Bazley's bounds for a two-electron quantum dot, with truncated Coulomb repulsion

Two electrons in ℝ² have H = ½(p₁² + p₂² + r₁² + r₂²) + V in oscillator units, with V = 0.8/(1 + r) at distance r. E is the lowest level with relative angular momentum 0 (a singlet) and an unexcited centre of mass.

Bounds are rounded outwards (lower ones down, upper ones up). Gaps and other percentages come from the printed numbers.

Write the state as f(r) times the free exp(−r²/4). On f, H = 2 + K + V, and means ⟨…⟩ have the weight r exp(−r²/2). Here Krᵏ = k rᵏ − k² rᵏ⁻², so Kr² = −4 + 2r² and Kr⁴ = −16r² + 4r⁴. ⟨Krᵏ⟩ = 0 and ⟨r⟩ = μ = √(π/2) ≈ 1.253314 give ⟨r²⟩ = 2, ⟨r³⟩ = 3μ, ⟨r⁴⟩ = 8, ⟨r⁵⟩ = 15μ, ⟨r⁶⟩ = 48, ⟨r⁷⟩ = 105μ, ⟨r⁸⟩ = 384 and ⟨r⁹⟩ = 945μ.

K has eigenfunctions f₀ = 1, f₁ = 1 − (1/2)r² and f₂ = 1 − r² + (1/8)r⁴, at 0, 2 and 4, and ⟨f₁²⟩ = ⟨1 − r² + (1/4)r⁴⟩ = 1 − 2 + 2 = 1 and ⟨f₂²⟩ = ⟨1 − 2r² + (5/4)r⁴ − (1/4)r⁶ + (1/64)r⁸⟩ = 1 − 4 + 10 − 12 + 6 = 1. If P projects on the first n, Schwarz's inequality gives Bazley's V ≥ P(PV⁻¹P)⁻¹P. K plus this smaller operator is an n × n matrix with all other levels untouched, so its levels are lower bounds. V⁻¹ = (1 + r)/0.8 needs
⟨f₀|1 + r|f₀⟩ = ⟨1 + r⟩ = 1 + μ
⟨f₀|1 + r|f₁⟩ = ⟨1 + r − (1/2)r² − (1/2)r³⟩ = 1 + μ − 1 − (3/2)μ = −(1/2)μ
⟨f₁|1 + r|f₁⟩ = ⟨1 + r − r² − r³ + (1/4)r⁴ + (1/4)r⁵⟩ = 1 + (7/4)μ
⟨f₀|1 + r|f₂⟩ = ⟨1 + r − r² − r³ + (1/8)r⁴ + (1/8)r⁵⟩ = −(1/8)μ
⟨f₁|1 + r|f₂⟩ = ⟨1 + r − (3/2)r² − (3/2)r³ + (5/8)r⁴ + (5/8)r⁵ − (1/16)r⁶ − (1/16)r⁷⟩ = −(11/16)μ
⟨f₂|1 + r|f₂⟩ = ⟨1 + r − 2r² − 2r³ + (5/4)r⁴ + (5/4)r⁵ − (1/4)r⁶ − (1/4)r⁷ + (1/64)r⁸ + (1/64)r⁹⟩ = 1 + (145/64)μ.
Normalized, V⁻¹ ≈ [[2.817, −0.7833, −0.1958], [−0.7833, 3.992, −1.077], [−0.1958, −1.077, 4.799]], which is inverted before rounding.
n = 1 gives the level 0.8/(1 + μ) ≈ 0.355 < 2, so E − 2 ≥ 0.355.
For n = 2, inverting and adding K gives [[0.3755, 0.0737], [0.0737, 2.2650]], with lowest eigenvalue 1.32025 − √(0.94475² + 0.0737²) ≈ 0.373 < 4, so E − 2 ≥ 0.372.
For n = 3, inverting and adding K gives [[0.3808, 0.0840, 0.0344], [0.0840, 2.2852, 0.0674], [0.0344, 0.0674, 4.2249]], with lowest eigenvalue 0.377 < 6, so E − 2 ≥ 0.376.

Rayleigh–Ritz in the same functions gives upper bounds. Here are the bounds on E − 2, with gaps relative to V's shift of this level, about 0.381.
n | lower | upper | gap
1 | 0.355 | 0.387 | 8.4%
2 | 0.3726 | 0.3818 | 2.4%
4 | 0.3784 | 0.3812 | 0.73%
8 | 0.38031 | 0.38107 | 0.20%
16 | 0.38085 | 0.38106 | 0.055%
32 | 0.381001 | 0.381054 | 0.014%
The last step divides the gap by 0.055/0.014 ≈ 3.9, and 99% of the rest is the lower bound's, measured from the middle of the final enclosure. Inner projections and Rayleigh–Ritz on 12 powers of r, odd ones included (80 ms), give 0.3810536046 ≤ E − 2 ≤ 0.3810536095. Altogether 2.3810536046 ≤ E ≤ 2.3810536095.